Is CNO⁻ linear or bent?

Let ρ be the departure of the C–N–O angle of CNO⁻ from 180°, in radians, and model the bend as motion in a whole plane with radius ρ. In cm⁻¹,

H = −4.86∇² + V, V = 11763ρ² + 421ρ⁴.

V was fitted to CCSD(T)/def2-TZVPPD energies along a relaxed scan to ρ = 0.8 (rms error 7 cm⁻¹), and K = 4.86 comes from the mass-weighted length of that path's inner part; the rounded numbers define H. Its levels E(n, ℓ) have n radial nodes and angular momentum ℓ. Bound γ = 1 − 4[E(0,1) − E(0,0)]/[E(1,0) − E(0,0)], which is −1 for a harmonic linear molecule and +1 for a rigidly bent one. All claims are about this model, not about experiment.

Bounds, including derived ones, are rounded outwards (lower ones down, upper ones up). Slacks come from the printed numbers.

V is lowest at 180°, with harmonic quantum 2√(4.86·11763) = 478.2. Put t = ρ². The uncertainty relation in sector ℓ is ⟨−∇²⟩⟨t⟩ ≥ (ℓ + 1)², so a line under V(t) gives a bound. V exceeds its tangent at t = b by 421(t − b)². For ℓ = 0, b = 0.02 gives −0.168 + 2√(4.86·11779.84), so E(0,0) ≥ 478.37. For ℓ = 1, b = 0.04 gives −0.674 + 4√(4.86·11796.68), so E(0,1) ≥ 957.08. For ℓ = 2, b = 0.06 gives −1.516 + 6√(4.86·11813.52), so E(0,2) ≥ 1436.15.

From above, the radial function ρ^p exp(−kt) has ⟨tʲ⟩ = (p + 1)…(p + j)/(2k)ʲ and kinetic energy 2Kk(1 + ℓ²/p), or 2Kk at ℓ = 0. For ℓ = 0, p = 0 and k = 24.6 give kinetic energy 239.11200 and ⟨V⟩ = 239.08537 + 0.34784, so E(0,0) ≤ 478.5453. For ℓ = 1, p = 1 and k = 24.7 give kinetic energy 480.16800 and ⟨V⟩ = 476.23482 + 1.03509, so E(0,1) ≤ 957.4380. For ℓ = 2, p = 2 and k = 24.7 give kinetic energy 720.25200 and ⟨V⟩ = 714.35223 + 2.07019, so E(0,2) ≤ 1436.6745.

Barta's bound, the least local energy Hψ/ψ of a nodeless radial function, can follow the shape of V. The function exp(−25.11448t)(1 + 0.906t)^0.55 has local energy

(478.539 + 867.874t + 359.246t² + 353.641t³ + 345.572t⁴)/(1 + 0.906t)²,

which dips to 478.53854 at t = 0 and 478.53852 at t = 0.045. The table gives its minimum, checked by Sturm's theorem, and each bound's slack, which is its distance to the opposite bound in the last row of the final table, relative to the zero-point energy 478.5.

ℓ | Barta's function | bound | slack | slack of the tangent | slack from above
0 | exp(−25.11448t)(1 + 0.906t)^0.55 | 478.5385 | 0.0013% | 0.037% | 0.00013%
1 | ρ exp(−25.28854t)(1 + 0.684t)^0.97 | 957.422 | 0.0029% | 0.074% | 0.00044%
2 | ρ² exp(−25.4347t)(1 + 0.572t)^1.4 | 1436.649 | 0.0050% | 0.11% | 0.00033%

E(1,0) has a node, so Barta's bound does not reach it. Write V = −3.961189 + 11844.674ρ² + 421(ρ² − 0.097)², and replace the square of R = ρ² − 0.097 by RPR ≤ R², where P projects on N states of the oscillator in front, as Bazley and Fox do. That lowers every level and leaves a finite matrix. With Ritz values from above, in N + 1 states:

N | E(0,0) | E(0,1) | E(0,2) | E(1,0) | γ | time
1 | [478.37, 478.55] | [957.09, 957.44] | [1436.15, 1436.68] | [1435.7, 1437.1] | [−1.0021, −0.9965] | 10 ms
2 | [478.54467, 478.54468] | [957.43591, 957.43592] | [1436.6729, 1436.6730] | [1436.32, 1437.02] | [−1.0001, −0.9985] | 10 ms
3 | [478.54467, 478.54468] | [957.43591, 957.43592] | [1436.6729, 1436.6730] | [1437.0191, 1437.0192] | [−0.998557, −0.998555] | 10 ms

So in this model CNO⁻ is close to the linear limit. E(1,0) − E(0,2), which is zero for an oscillator, lies in [0.34610, 0.34630]; first order in 421ρ⁴ gives 2·421·4.86/11763 = 0.348.

Gaps and ratios use the printed bounds unless stated. Intermediate decimals and uncertified values are each rounded from full precision. The verdict uses the row N = 3.